The one-dimensional soft-Coulomb model of [Li–H–H]⁺

Four electrons on a continuous line repel by w(r) = 1/√(r² + 1), in atomic units. Fixed nuclei of charges 3, 1 and 1 at x = −2.5, 0 and 2.5 attract each with v(x) = −3/√((x + 2.5)² + 1) − 1/√(x² + 1) − 1/√((x − 2.5)² + 1). E is the lowest singlet, and E′ the lowest triplet. Nuclear repulsion is not included.

Bounds, including those on v, orbital energies and Onsager's cost, are rounded outwards (lower ones down, upper ones up). Gaps and the percentage recovered come from the printed numbers.

Cutting the line at ±13 with Neumann conditions can only lower E, and v ≥ −0.426 outside. With one, two, three or four electrons out there, their repulsion dropped and the rest bounded as below, the energy is at least −6.535 − 0.426 = −6.961, −5.159 − 2 × 0.426 = −6.011, −2.953 − 3 × 0.426 = −4.231 or −4 × 0.426 = −1.704. So a lower bound for |x| < 13 holds on the whole line, up to −6.961.

At the nuclei, v(−2.5) = −3 − 1/√7.25 − 1/√26 = −3.568, v(0) = −3/√7.25 − 1 − 1/√7.25 = −2.486 and v(2.5) = −3/√26 − 1/√7.25 − 1 = −1.960. Inside the cuts, orbitals 1 to 5 have energies of at least −2.953, −2.210, −1.791, −1.474, −1.123. Dropping w gives E ≥ −2 × 2.953 − 2 × 2.210 = −10.326.

Onsager: w is positive definite, so the four electrons with countercharges 1.8, 1 and 0.6 at −2.5, 0 and 2.5 have energy ≥ 0, self-terms included. In place of their repulsion, v becomes −1.2/√((x + 2.5)² + 1) − 0.4/√((x − 2.5)² + 1), at a cost of ½(4 + 1.8² + 1² + 0.6²)w(0) + 2.4w(2.5) + 1.08w(5) ≤ 5.404. The new levels inside the cuts give E ≥ −2 × 0.911 − 2 × 0.512 − 5.404 = −8.250, recovering 70% of w's effect (about 2.95).

A preliminary trial state gives E ≤ −7.37. Bazley's inequality w ≥ P[P(w + c)⁻¹P]⁻¹P − c holds for any projection P and shift c > 0. If P keeps the orbital products with energy under the cutoff −7.37 + 6c, all others stay at or above −7.37, and a finite matrix gives the bound. Projected singly, the pairs in the orbitals (1,1,2,2), even or odd under exchange, would trade means for harmonic means:
pair | number | ⟨w⟩ | 1/⟨1/(w + 0.1)⟩ − 0.1
(1,1) even | 1 | 0.774 | 0.722
(1,2) odd | 3 | 0.534 − 0.076 ≈ 0.458 | 0.413
(1,2) even | 1 | 0.534 + 0.076 ≈ 0.610 | 0.518
(2,2) even | 1 | 0.600 | 0.490
First order is about −10.326 + 0.774 + 3 × 0.458 + 0.610 + 0.600 ≈ −6.968. The cutoff −6.77 keeps 163 singlets and gives −7.390. The best trial state's main configurations in the first eight orbitals have these uncertified weights.
orbitals | energy | in that matrix's lowest state | in the best trial state
(1,1,2,2) | −2 × 2.953 − 2 × 2.210 = −10.326 | 0.3918 | 0.3895
(1,1,2,3) | −2 × 2.953 − 2.210 − 1.791 = −9.907 | 0.3379 | 0.3380
(1,1,2,4) | −2 × 2.953 − 2.210 − 1.474 = −9.590 | 0.1999 | 0.1994
(1,2,2,3) | −2.953 − 2 × 2.210 − 1.791 = −9.164 | 0.0215 | 0.0212
(1,1,2,5) | −2 × 2.953 − 2.210 − 1.123 = −9.239 | 0.0086 | 0.0083
(1,1,3,4) | −2 × 2.953 − 1.791 − 1.474 = −9.171 | 0.0074 | 0.0077
(1,2,3,3) | −2.953 − 2.210 − 2 × 1.791 = −8.745 | 0.0070 | 0.0075
all others | – | 0.0259 | 0.0284

Rayleigh–Ritz with walls at ±13 gives upper bounds, and gaps are relative to w's effect, 2.95.
c | cutoff | Neumann states | lower | upper | gap | time
0.1 | −6.77 | 163 | −7.390 | −7.377 | 0.44% | 0.21 s
0.3 | −5.57 | 558 | −7.3829 | −7.3787 | 0.14% | 0.51 s
0.5 | −4.37 | 1483 | −7.3809 | −7.3791 | 0.061% | 1.8 s
At the fixed cutoff −5.57, c = 0.015 gives −7.3855, c = 0.15 gives −7.3839, c = 0.3 gives −7.3829 and c = 0.33 gives only the omitted states' −5.57 − 6 × 0.33 = −7.55. Altogether −7.3809 ≤ E ≤ −7.3791.

The same method encloses the other state.
state | bound without w (inside the cuts) | main orbitals and weight | lower | upper | minus E
lowest triplet | −9.907 | (1,1,2,3), 57% | −7.2550 | −7.2503 | [0.1241, 0.1306]

Moving the three nuclei gives:
spacings | nuclear repulsion | that plus E | E′ − E
1.5, 1.5 | 4w(1.5) + 3w(3) = 3.1675 | [−5.1491, −5.1441] | [0.2909, 0.3014]
2, 2 | 4w(2) + 3w(4) = 2.5165 | [−5.2839, −5.2795] | [0.2022, 0.2117]
2.5, 2.5 | 4w(2.5) + 3w(5) = 2.07391 | [−5.3070, −5.3051] | [0.1241, 0.1306]
3, 3 | 4w(3) + 3w(6) = 1.7581 | [−5.2995, −5.2953] | [0.0651, 0.0769]
4, 4 | 4w(4) + 3w(8) = 1.3422 | [−5.2723, −5.2648] | [0.0106, 0.0259]
So along this path the total has a local minimum between (2, 2) and (3, 3).